Band minimum with Raman-type spin–orbit coupling, in a hexagonal lattice with plane group p3m1

A spin-½ particle in the infinite plane has H = p² + 0.3 p₁σy + 0.05 σz + V, where p₁ and p₂ are the components of −i∇ along ∇x and across it (on the side of ∇y), and

V = 0.6 C₁ − 0.2 C₂
C₁ = sin x − sin y − sin(x − y)
C₂ = sin(3x − 2y) − sin(3x − y) + sin(2x − 3y) − sin(2x + y) − sin(x − 3y) + sin(x + 2y)

The coordinates are the phases bᵢ·r of the cell's reciprocal basis, so ∇² = ∂x² + ∂x∂y + ∂y², with energies in units of ħ²b₁²/2m. Reciprocal vectors G = (h, j) have integer entries, and |G|² = h² + hj + j². Bound its least energy E₁ over all Bloch vectors. Γ is the point k = 0.

Bounds are rounded outwards (lower ones down, upper ones up), and squared distances are rounded up. Percentages come from the printed numbers.

Term by term V ≥ −(0.6×3 + 0.2×6) = −3, and subdividing the cell proves V ≥ v = −2.6. First bound E₀, the least energy of p² + V, whose eigenfunction is positive and so fully symmetric.

function | t = p² | mean square
f₁ = 1 | 0 | 1
f₂ = cos x + cos y + cos(x − y) | 1 | 3/2
f₃ = sin x − sin y − sin(x − y) | 1 | 3/2
f₄ = cos(2x − y) + cos(x − 2y) + cos(x + y) | 3 | 3/2
f₅ = cos 2x + cos 2y + cos(2x − 2y) | 4 | 3/2
f₆ = cos(3x − 2y) + cos(3x − y) + cos(2x − 3y) + cos(2x + y) + cos(x − 3y) + cos(x + 2y) | 7 | 3
f₇ = sin(3x − 2y) − sin(3x − y) + sin(2x − 3y) − sin(2x + y) − sin(x − 3y) + sin(x + 2y) | 7 | 3
f₈ = cos 3x + cos 3y + cos(3x − 3y) | 9 | 3/2
f₉ = cos(4x − 2y) + cos(2x − 4y) + cos(2x + 2y) | 12 | 3/2
f₁₀ = cos(4x − 3y) + cos(4x − y) + cos(3x − 4y) + cos(3x + y) + cos(x − 4y) + cos(x + 3y) | 13 | 3

C₁f₁ = f₃
C₂f₁ = f₇
Vf₁ = 0.6 f₃ − 0.2 f₇
C₁f₃ = (3/2) f₁ − f₂ + f₄ − (1/2) f₅
C₂f₃ = −f₄ + f₅ + (1/2) f₆ − f₈ − f₉ + (1/2) f₁₀
Vf₃ = 0.9 f₁ − 0.6 f₂ + 0.8 f₄ − 0.5 f₅ − 0.1 f₆ + 0.2 f₈ + 0.2 f₉ − 0.1 f₁₀

Orthogonal to f₁ and f₃, p² + V ≥ t + v ≥ 1 − 2.6 = −1.6. So E = −1.774 is a lower bound if the Schur complement of p² + V − E on f₁ and f₃ is nonnegative. Each other function lowers that by at most the product of its couplings over t + v − E, which leaves [[a, b], [b, c]], with
a = 1.774 − 0.12/6.174 ≥ 1.7545
c = 4.161 − 0.54/0.174 − 0.96/2.174 − 0.375/3.174 − 0.03/6.174 − 0.06/8.174 − 0.06/11.174 − 0.03/12.174 ≥ 0.4777
b = 0.9
As a > 0 and ac ≥ b², E₀ ≥ −1.774. From above, f₁ + u f₃ has energy (1.8 u + 1.5 u²)/(1 + 1.5 u²), and u = −0.43 gives E₀ ≤ −0.388. More functions give −0.55912 ≤ E₀ ≤ −0.55911.

Without V the least energy is min [p² − √(0.09 p² + 0.0025)] = −0.05, so E₁ ≥ −2.6500. Multiplying the minimizing spinor plane wave by that eigenfunction gives E₁ ≤ E₀ − 0.05 ≤ −0.6091. Completing squares, H = (p₁ + 0.15σy)² + p₂² − 0.0225 + 0.05σz + V. A gauge field, even a matrix one, can't bring the kinetic energy below that of the spinor's modulus, so this diamagnetic inequality gives E₁ ≥ E₀ − 0.0225 − 0.05 ≥ −0.6317. Or give a share s of p² to the spin terms and the rest to V, and add the two parts' least energies. These rows include the best of s = 0.1, 0.2, …, 0.9:

s | spin part ≥ | lattice part ≥ | E₁ ≥
0.2 | −0.1181 | −0.6759 | −0.7940
0.4 | −0.0674 | −0.8369 | −0.9043

V's symmetries that keep the two axes, with the spin turned to match and time reversed for each reflection, leave 1/2 of the zone, a quadrilateral with corners (2/3, −1/3), (1/3, 1/3), (1/3, −2/3) and (−1/3, 2/3). Keep 218 spinor waves, and use H ≥ p² − 0.3 |p| − 2.65 on the rest, with |p| ≥ |G| − max |k|, in a Schur complement at energy 0.4, to get a lower matrix. Cut the domain into cells, and let μ be the lower matrix's least eigenvalue at k, which is at most the lowest band there. For any point c, μ − |k − c|² is concave in k, so its least value at the corners bounds the whole cell. With rounded entries, eight triangles give E₁ ≥ −0.6968:

corners | μ there | c | squared distance to c | least difference
(1/6, 1/6), (−1/6, 1/3), (−1/3, 2/3) | −0.6126, −0.6090, −0.5988 | (−0.07, 0.4) | 0.0553, 0.0203, 0.0703 | −0.6691
(1/6, 1/6), (0, 0), (−1/6, 1/3) | −0.6126, −0.6247, −0.6090 | (0.01, 0.14) | 0.0295, 0.0211, 0.0345 | −0.6458
(1/6, 1/6), (1/3, 1/3), (−1/3, 2/3) | −0.6126, −0.5988, −0.5988 | (0, 0.47) | 0.0693, 0.0843, 0.0843 | −0.6831
(1/2, −1/2), (1/6, −1/3), (0, 0) | −0.6000, −0.6090, −0.6247 | (0.23, −0.23) | 0.0729, 0.0213, 0.0529 | −0.6776
(1/2, −1/2), (1/3, −2/3), (1/6, −1/3) | −0.6000, −0.5988, −0.6090 | (0.32, −0.48) | 0.0292, 0.0326, 0.0226 | −0.6316
(2/3, −1/3), (0, 0), (1/6, 1/6) | −0.5988, −0.6247, −0.6126 | (0.31, −0.15) | 0.0955, 0.0721, 0.0755 | −0.6968
(2/3, −1/3), (1/3, 1/3), (1/6, 1/6) | −0.5988, −0.5988, −0.6126 | (0.47, 0) | 0.0843, 0.0843, 0.0693 | −0.6831
(2/3, −1/3), (1/2, −1/2), (0, 0) | −0.5988, −0.6000, −0.6247 | (0.31, −0.15) | 0.0955, 0.0921, 0.0721 | −0.6968

Ritz's value at Γ gives E₁ ≤ −0.624643. The slack is the distance to the best upper bound, as a share of E₀ − E₁ ≈ 0.0655. Now bisect the worst cell repeatedly, each half keeping its parent's bound if that is better. Here the corner values and distances aren't rounded.

method | E₁ ≥ | slack | time
diamagnetic | −0.6317 | 11% | –
sharing, s = 0.2 | −0.7940 | 259% | –
two triangles | −0.9322 | 470% | 0.1 s
eight triangles | −0.6956 | 108% | 0.7 s
30 triangles | −0.6329 | 13% | 2.6 s
120 triangles | −0.624661 | 0.027% | 11 s

So −0.624661 ≤ E₁ ≤ −0.624643. The spin terms gain between 1.31 and 1.32 times what they do without V. At other couplings:

spin–orbit terms times | E₀ − E₁ | without V | a near-best k
0.5 | [0.0538, 0.0539] | 0.0500 | (0, 0)
1 | [0.0655, 0.0656] | 0.0500 | (0, 0)
1.5 | [0.0858, 0.0861] | 0.0630 | (0, 0)